A two-dimensional exciton with Rashba coupling in both bands

In effective atomic units, H = ½p² + 1.5(σ_xp_y − σ_yp_x) − 0.4(τ_xp_y − τ_yp_x) − 1/r describes the relative motion at zero total momentum, with Pauli matrices σ and τ for the two carriers and no exchange. Enclose E, the lowest level with J_z = L_z + (σ_z + τ_z)/2 = 0 and even parity under x → −x combined with σ_xτ_x, in the 2D continuum.

Bounds are rounded outwards (lower ones down, upper ones up), and each ε up to which W ≥ 0 is proved is rounded down. Gaps and percentages come from the printed numbers.

The mirror parity makes the two helicities equal, so the couplings add. Without the attraction, H₀ has in this sector the lowest band ½p² − √((1.1p_y)² + (1.1p_x)²). Its minimum is at |p| = 1.1, where the energy is E₀ = −1.1²/2 = −0.605. Below, a label (m, spin) stands for its normalized projection on the mirror sector, so that m = 0 with ↑↓ has the spinor (|↑↓⟩ + |↓↑⟩)/√2.

Absorbing the coupling into a matrix gauge field costs at most (3.61 + 3.61)/2, so the diamagnetic inequality gives E ≥ −2 − 3.61 = −5.61. Giving 0.32p² to the attraction puts its lowest level in this sector, n = 1/2, at −2/0.64. Then the band of H₀ − 0.32p² starts at −1.1²/0.72 = −121/72. Together, E ≥ −4.806. From above, the trial function e^(−λr) with n, m, spin = 1/2, 0, ↑↓ has ⟨H⟩ = 0.5λ² − 2λ, and λ = 2 gives E ≤ −2.

To prove E ≥ ε, show that H − ε has no negative eigenvalue. For a share t of the kinetic energy, write H − ε = [t(p² + λ²)/2 − 1/r] + W. The bracket is diagonal in the Sturmians, which are Coulomb functions with the common exponent λ and ⟨1/r⟩ = 1. Its entries are tλn − 1, with n = radial nodes + |m| + ½, so only the first few are negative. If W ≥ 0, then W ≥ WP(PWP)⁻¹PW for any projector P (Aronszajn), and with P on a few Sturmians that leaves a finite matrix. For one function φ, with w = ⟨s, Wφ⟩ on each Sturmian s, the determinant changes sign, so that one negative eigenvalue is lifted, if ⟨φ, Wφ⟩ + Σw²/(tλn − 1) < 0. Sturmians left out of a table have w = 0.

Take t = 0.574, λ = 2.5 and ε = −3.23. Then the band of H₀ − 0.287p² starts at −1.1²/0.852 = −605/426. That is at least ε + tλ²/2 = −1.43625, so W ≥ 0. For the single Sturmian φ with n, m, spin = 1/2, 0, ↑↓,
  Wφ = [0.5325/r + 0.105 + 1.5(σ_xp_y − σ_yp_x) − 0.4(τ_xp_y − τ_yp_x)]φ.
The table has each operator's element between s and φ at λ = 1. By scaling, w is their sum with the weights 0.105/2.5 = 0.042, 1.5 and −0.4, plus 0.5325 for s = φ.
s (n, m, spin) | overlap | σ_xp_y − σ_yp_x | τ_xp_y − τ_yp_x | w | tλn − 1 | w²/(tλn − 1)
1/2, 0, ↑↓ | 1/2 | 0 | 0 | 0.55350 | −0.2825 | −1.0845
3/2, 0, ↑↓ | −1/2 | 0 | 0 | −0.021000 | 1.1525 | 3.83e-4
3/2, 1, ↓↓ | 0 | √2/2 | √2/2 | 0.77782 | 1.1525 | 0.52495
The last column and ⟨φ, Wφ⟩ = 0.55350 add up to −0.0057 < 0. That lifts the bracket's only negative entry, so E ≥ −3.23.

A mixture φ = Σ c·s does better, at t = 0.54, λ = 2.5 and ε = −3.06. Then the band of H₀ − 0.27p² starts at −1.1²/0.92 = −121/92. That covers ε + tλ²/2 = −1.3725. With ⟨X⟩ for ⟨s, Xφ⟩ at λ = 2.5,
  w = ⟨s, Wφ⟩ = 1.15·n·c − 0.065⟨1⟩ + 1.5⟨σ_xp_y − σ_yp_x⟩ − 0.4⟨τ_xp_y − τ_yp_x⟩.
s (n, m, spin) | c | ⟨1⟩ | ⟨σ_xp_y − σ_yp_x⟩ | ⟨τ_xp_y − τ_yp_x⟩ | w | tλn − 1 | w²/(tλn − 1)
1/2, 0, ↑↓ | 20 | 4.0000 | −4.2426 | −4.2426 | 6.5731 | −0.325 | −132.94
3/2, 0, ↑↓ | 0 | −3.6000 | 0 | 0 | 0.23400 | 1.025 | 0.0534
3/2, 1, ↓↓ | −6 | −3.60000 | 14.8492 | 14.8492 | 6.2181 | 1.025 | 37.722
5/2, 0, ↑↓ | −1 | −1.0000 | 4.2426 | 4.2426 | 1.8569 | 2.375 | 1.4518
5/2, 1, ↓↓ | 0 | 2.0785 | 0 | 0 | −0.13510 | 2.375 | 0.00769
7/2, 0, ↑↓ | 0 | 0.60000 | 0 | 0 | −0.039000 | 3.725 | 4.08e-4
7/2, 1, ↓↓ | 0 | 0 | −1.7321 | −1.7321 | −1.9053 | 3.725 | 0.97454
Here Σ cw = 92.30 and the last column sums to −92.73. Their total is negative, so E ≥ −3.06.

Now P takes all Sturmians with n ≤ N. The upper bound is Rayleigh–Ritz's in the same shells, with its own λ, and both are checked in interval arithmetic.
N | functions | λ | t | lower | upper | gap/binding | seconds, given λ
1/2 | 1 | 2.5 | 0.574 | −3.23 | −2.0 | 0.50 | 0.008
3/2 | 3 | 2.5 | 0.55 | −3.066 | −3.005 | 0.025 | 0.007
5/2 | 5 | 2.5 | 0.547 | −3.0512 | −3.0456 | 0.0023 | 0.009
9/2 | 9 | 2.5 | 0.547 | −3.0500647 | −3.050040 | 1.0e-5 | 0.01
13/2 | 13 | 2.5 | 0.54 | −3.05005994 | −3.05005982 | 4.9e-8 | 0.007
The binding energy obeys 2.44505982 ≤ E₀ − E ≤ 2.44505994, and relative gaps use its lower end. The earlier lower bounds fall short of the best upper one by 105% (diamagnetic inequality), 72% (shared kinetic energy), 7.4% (one-function projection) and 0.41% (mixture).

Perturbation theory from −2 adds −1.21 (|m| = 1) at second order. Its total, −3.210, is below the best lower bound by 6.5% of the binding energy.

At N = 5/2 and λ = 2.5, a small t leaves more Sturmians with tλn < 1, and a large t makes W ≥ 0 fail sooner:
t | 1/(tλ) | W ≥ 0 is proved up to ε = | lower
0.05 | 8.00 | −0.794 | none found
0.1 | 4.00 | −0.985 | none found
0.3 | 1.33 | −1.802 | −3.062
0.547 | 0.731 | −3.045 | −3.0512
0.77 | 0.519 | −5.037 | −5.04

The best Ritz function's moments (uncertified), with the first trial's in brackets, are ⟨1/r⟩ ≈ 4.20 (4.00), ⟨r⟩ ≈ 0.465 (0.500), ⟨σ_xp_y − σ_yp_x⟩ ≈ −1.73 (0), ⟨τ_xp_y − τ_yp_x⟩ ≈ −1.73 (0) and ⟨σ·τ⟩ ≈ 1.00 (1.00). The weights of abs(m) = 0 and 1 are 0.7865 and 0.2135.

Other levels, bounded the same way:
sector | level | lower | upper | level − E ≥ | ≤
J_z = 0, odd mirror parity | 1 | −4.7775 | −4.7774 | −1.7275 | −1.7273
J_z = 1 | 1 | −4.1949 | −4.1948 | −1.1449 | −1.1447
J_z = 2 | 1 | −2.5528 | −2.5527 | 0.4972 | 0.4974

Varying a factor on the coupling:
factor | E₀ | binding at least | at most
0.3 | −0.05445 | 2.0523 | 2.0524
0.7 | −0.2965 | 2.2482 | 2.2483
1 | −0.605 | 2.4450 | 2.4451
1.4 | −1.186 | 2.7321 | 2.7322